TM gap above band 5 of a hexagonal photonic crystal of round rods, with plane group p31m

Light in the plane of an infinite crystal obeys −∇²E = (2πν)² εE, for the field perpendicular to the plane, where ν is 1 over the vacuum wavelength. The cell is spanned by two unit vectors 120° apart. With centres in fractional coordinates, ε = 9 in discs of radius 0.1 centred at (0, 0.7), (0.3, 0.3) and (0.7, 0); ε = 9 in discs of radius 0.08 centred at (1/3, 2/3) and (2/3, 1/3); and ε = 1 elsewhere. Bound max ν₅(k) and min ν₆(k) over the Brillouin zone.

Bounds, including that on |k|, are rounded outwards (lower ones down, upper ones up). So are the percentages that bound gap/midgap, which come from the printed bounds on ν.

Wave vectors are listed in the reciprocal basis, so exp(2πi G·r) is periodic for integers G = (h, j), and |G|² = (4/3)[h² + hj + j²]. The discs fill f = 3×π×0.1²/(√3/2) ≈ 0.1088 and 2×π×0.08²/(√3/2) ≈ 0.04643 of the cell. So ε has mean 2.242 and Fourier coefficients 8 × Σ f F S, where F = 2J₁(x)/x at x = 2π|G| × radius, and S is the mean of exp(−2πi G·r) over the centres. These are the first few, with each entry calculated from unrounded values:

G | G² | x | F | S | coefficient
(1, 0) | 4/3 | 0.73, 0.58 | 0.936, 0.958 | 0.127, −0.5 | −0.074
(1, 1) | 4 | 1.26, 1.01 | 0.815, 0.879 | −0.476 + 0.830i, 1 | −0.011 + 0.589i
(2, 0) | 16/3 | 1.45, 1.16 | 0.759, 0.841 | −0.206, −0.5 | −0.292
(2, 1) | 28/3 | 1.92, 1.54 | 0.605, 0.733 | −0.103 + 0.317i, −0.5 | −0.190 + 0.167i
(3, 0) | 12 | 2.18, 1.74 | 0.514, 0.666 | 0.873, 1 | 0.638
(2, 2) | 16 | 2.51, 2.01 | 0.393, 0.573 | −0.436 − 0.709i, 1 | 0.064 − 0.243i
(3, 1) | 52/3 | 2.62, 2.09 | 0.357, 0.544 | 0.270 − 0.196i, −0.5 | −0.017 − 0.061i

Write [g] for a function's matrix in the kept plane waves. Ritz's method, with [ε], gives upper bounds. By Cauchy–Schwarz, multiplication by a positive g is at least the operator that is [1/g]⁻¹ on those waves and 0 on the rest. Apply that to g = c − ε, with a constant c > 9. The omitted waves then decouple and see ε = c. So replacing [ε] by c − [1/g]⁻¹ gives lower bounds, so long as each omitted wave has |k + G|² ≥ cν².

Symmetry and time reversal leave 1/12 of the zone, a triangle with corners Γ = (0, 0), M = (1/2, 0) and K = (1/3, 1/3). There |k| ≤ 0.667, so c = (least omitted |G| − 0.667)²/1.06², rounded down, serves up to ν = 1.06. Where a coarse search puts the edges:

waves | next G² | c | ν₅ at M | ν₆ at Γ | time
13 | 16/3 | 2.4 | ≤ 0.815, no lower bound | ≤ 1.049, no lower bound | 3 ms
43 | 52/3 | 10.8 | [0.658, 0.753] | [0.817, 1.023] | 9 ms
121 | 48 | 34.8 | [0.7319, 0.7403] | [0.980, 0.995] | 51 ms
349 | 388/3 | 102 | [0.7379, 0.7396] | [0.9887, 0.9909] | 0.7 s

With 349 waves, the symmetry points and corners have:

k | vacuum ν² | ν₅ | ν₆
Γ | 0, 4/3 (×6) | [0.722, 0.724] | [0.988, 0.991]
M | 1/3 (×2), 1 (×2), 7/3 (×4) | [0.737, 0.740] | [0.990, 0.993]
K | 4/9 (×3), 16/9 (×3) | [0.714, 0.717] | [0.989, 0.992]

The quadratic form is convex in k. So on a triangle, the top Ritz value in the centre's five lowest states is greatest at a corner, and bounds ν₅ from above. Five triangles give ν₅ ≤ 0.7479:

corners | its ν there
Γ, (1/4, 0), (1/6, 1/6) | 0.7379, 0.7328, 0.7347
(1/6, 1/6), (1/3, 1/12), K | 0.7351, 0.7387, 0.7336
(1/4, 0), (1/3, 1/12), (1/6, 1/6) | 0.7320, 0.7375, 0.7312
(1/4, 0), M, (1/3, 1/12) | 0.7355, 0.7479, 0.7356
(1/3, 1/12), M, K | 0.7392, 0.7476, 0.7351

For ν₆, take the lower-bound form, replace it by its tangent in k at the centre, and add a large penalty, of rank five, on its own five lowest states there. The least eigenvalue is then at most ν₆², and concave in k, so it's least at a corner. Five triangles give ν₆ ≥ 0.9718, as the two worst cells each keep the better bound that the same test gave on a larger cell, from which they were cut:

corners | its ν there | bound kept from a larger cell
Γ, (1/4, 0), (1/12, 1/12) | 0.9738, 0.9836, 0.9897 | –
(1/12, 1/12), (1/4, 0), (1/6, 1/6) | 0.9870, 0.9884, 0.9894 | –
(1/6, 1/6), (1/3, 1/12), K | 0.9849, 0.9855, 0.9704 | 0.9718 on (1/6, 1/6), M, K
(1/4, 0), M, (1/6, 1/6) | 0.9883, 0.9740, 0.9816 | –
(1/3, 1/12), M, K | 0.9869, 0.9798, 0.9702 | 0.9718 on (1/6, 1/6), M, K

Now bisect the worst cell repeatedly, each half keeping its parent's bound if that is better.

triangles | max ν₅ ≤ | min ν₆ ≥ | gap/midgap ≥ | time
1 + 1 | 0.7701 | 0.9006 | 15.6% | 0.4 s
5 + 5 | 0.7479 | 0.9718 | 26.0% | 2.3 s
20 + 20 | 0.7397 | 0.9869 | 28.6% | 9.0 s
80 + 80 | 0.7396 | 0.9887 | 28.8% | 36 s

So 0.7396 < ν < 0.9887 has no TM mode. Conversely ν₅ ≥ 0.7379 at M and ν₆ ≤ 0.9909 at Γ, which encloses both edges and limits the ratio to 29.3%. Before rounding, the cutoff's uncertainty in those two levels makes up nearly all of the enclosures' combined width. Those two Ritz states hold 90% and 42% of their electric energy where ε = 9.

TE modes fill this gap: band 2 runs from below 0.512 at M to above 0.915 at Γ and band 4 runs from below 0.915 at M to above 1.059 at K.

With 151 waves and other sizes:

radius | max ν₅ | min ν₆
0.085, 0.065 | [0.801, 0.816] | [1.049, 1.062]
0.095, 0.075 | [0.751, 0.764] | [1.004, 1.020]
0.105, 0.085 | [0.709, 0.721] | [0.948, 0.964]
0.115, 0.095 | [0.676, 0.686] | [0.888, 0.905]

Raising ε anywhere lowers every frequency, so 0.816 < ν < 0.888 stays free of TM modes even if each radius errs independently by up to 0.015.